CH₃ torsion in 1,1-dichloropropane: the A–E splitting

The CH₃ group of 1,1-dichloropropane (SMILES CCC(Cl)Cl), with the dihedral H–C–C–C near 180°, turns about its C–C bond. In cm⁻¹, on 2π-periodic functions,

H = −5.34 d²/dφ² + V, V = 879(1 − cos 3φ)/2 − 12(1 − cos 6φ)/2.

V was fitted to MP2/def2-TZVP energies along a relaxed scan, and F = 5.34 comes from the reduced moment of inertia; the rounded numbers define H.

H mixes the waves exp(imφ) only within a class of m modulo 3. Let E_A and E_E be the lowest levels for m ≡ 0 and m ≡ 1, and bound δ = E_E − E_A. All claims are about this model, not about experiment.

Bounds, including derived ones, are rounded outwards (lower ones down, upper ones up). Widths, ratios and the difference of two Ritz values come from the printed numbers.

With c = cos 3φ, V = 427.5 − 439.5c + 12c² ≥ 0. The positive function exp(bc) has local energy Hψ/ψ = V + 48.06(bc − b²(1 − c²)). At b = 1.96 that is 242.8727 − 345.3024c + 196.6273c², least at c = 0.878, so by Barta's inequality both levels are at least 91.27.

In plane waves the diagonal is 5.34m² + 433.5, and m is coupled to m ± 3 by −219.75 and to m ± 6 by 3. For E_E keep the 5 waves m = −5, −2, 1, 4, 7, whose diagonal entries are 567, 454.86, 438.84, 518.94, 695.16. The lowest eigenvector of this block is about (0.265, 0.566, 0.643, 0.417, 0.152), and gives E_E ≤ 104.7.

Since V ≥ 0 and E_E ≤ 104.7, on the omitted waves H − E_E is at least the diagonal matrix 5.34m² − 104.7, which is 237.06 at m = −8, 429.3 at m = 10, 541.44 at m = −11 and 797.76 at m = 13, and larger beyond. Eliminating them (a Schur complement) therefore takes at most Σₘ H_am H_mb/(5.34m² − 104.7) from the block, as a matrix in a and b. The corners lose 219.75²/237.06 + 3²/541.44 = 203.72 at m = −5 and 219.75²/429.3 + 3²/797.76 = 112.50 at m = 7; the off-diagonal entries beside them lose −2.78 and −1.54, and the diagonal loses 0.0380 at m = −2 and 0.0210 at m = 4. With 79.1 subtracted from its diagonal, the lowered block has the positive pivots 284.2, 210.1, 134.6, 91.07, 3.5. So E_E ≥ 79.1.

Keeping more waves of least |m| in each class gives (fewer than 3 do not bound δ, and are left out):

waves | E_A | E_E | δ | width/final δ | time
3 | [−667, 148] | ≤ 151.2 | no bound | – | 4 ms
5 | [87.9, 103.2] | [79.1, 104.7] | [−25, 17] | 530000 | 20 ms
7 | [97.07, 97.65] | [96.85, 97.84] | [−0.8, 0.8] | 20000 | 30 ms
9 | [97.299, 97.313] | [97.295, 97.322] | [−0.018, 0.023] | 520 | 50 ms
11 | [97.30351, 97.30367] | [97.30354, 97.30391] | [−0.00013, 0.00040] | 6.7 | 70 ms
13 | [97.30354547, 97.30354637] | [97.3036241, 97.3036269] | [7.77×10⁻⁵, 8.15×10⁻⁵] | 0.048 | 90 ms
15 | [97.3035456142, 97.3035456173] | [97.303624665, 97.303624677] | [7.9047×10⁻⁵, 7.9063×10⁻⁵] | 0.00020 | 100 ms
17 | [97.30354561466, 97.30354561468] | [97.30362466690, 97.30362466694] | [7.905222×10⁻⁵, 7.905228×10⁻⁵] | 7.6×10⁻⁷ | 200 ms

With 3 waves the omitted floor, 133.5 at |m| = 5, is not above the rounded upper bound 151.2, so E_E has no Schur bound. Barta's bound misses E_A by 6.0, or 76000 times δ, and the Schur bound overtakes it with 7 waves. The two levels' brackets separate with 13 waves. The difference of two Ritz values is no bound: with 11 waves it is 0.00024. For 1,1-dichloropropane the splitting is 2.3699 to 2.3700 MHz, 1.48×10⁻⁵ of the free rotor's value 5.34 cm⁻¹.

Changing one thing at a time:

change | waves | E_A | δ | lower end/7.905222×10⁻⁵
CD₃ (F = 2.7) | 21 | [69.748, 69.749] | [6.897×10⁻⁸, 6.898×10⁻⁸] | 0.000872
CT₃ (F = 1.83) | 25 | [57.617, 57.618] | [3.772×10⁻¹⁰, 3.773×10⁻¹⁰] | 4.77×10⁻⁶
cos 6φ term dropped | 17 | [99.667, 99.668] | [7.17177×10⁻⁵, 7.17180×10⁻⁵] | 0.907
coefficient 879 lowered to 750 | 15 | [89.295, 89.296] | [0.0002585, 0.0002586] | 3.27
coefficient 879 raised to 1000 | 17 | [104.27, 104.28] | [2.787×10⁻⁵, 2.788×10⁻⁵] | 0.353

Without the term in cos 6φ H is Mathieu's operator with q = 879/48.06 ≈ 18.2896. The deep-well formula 288.36·√(2/π)·q^(3/4)·exp(−4√q) gives 7.573×10⁻⁵, which is 1.06 times the certified 7.17177×10⁻⁵.

Gaps and ratios use the printed bounds unless stated. Intermediate decimals and uncertified values are each rounded from full precision. The final splitting is the row with 17 waves.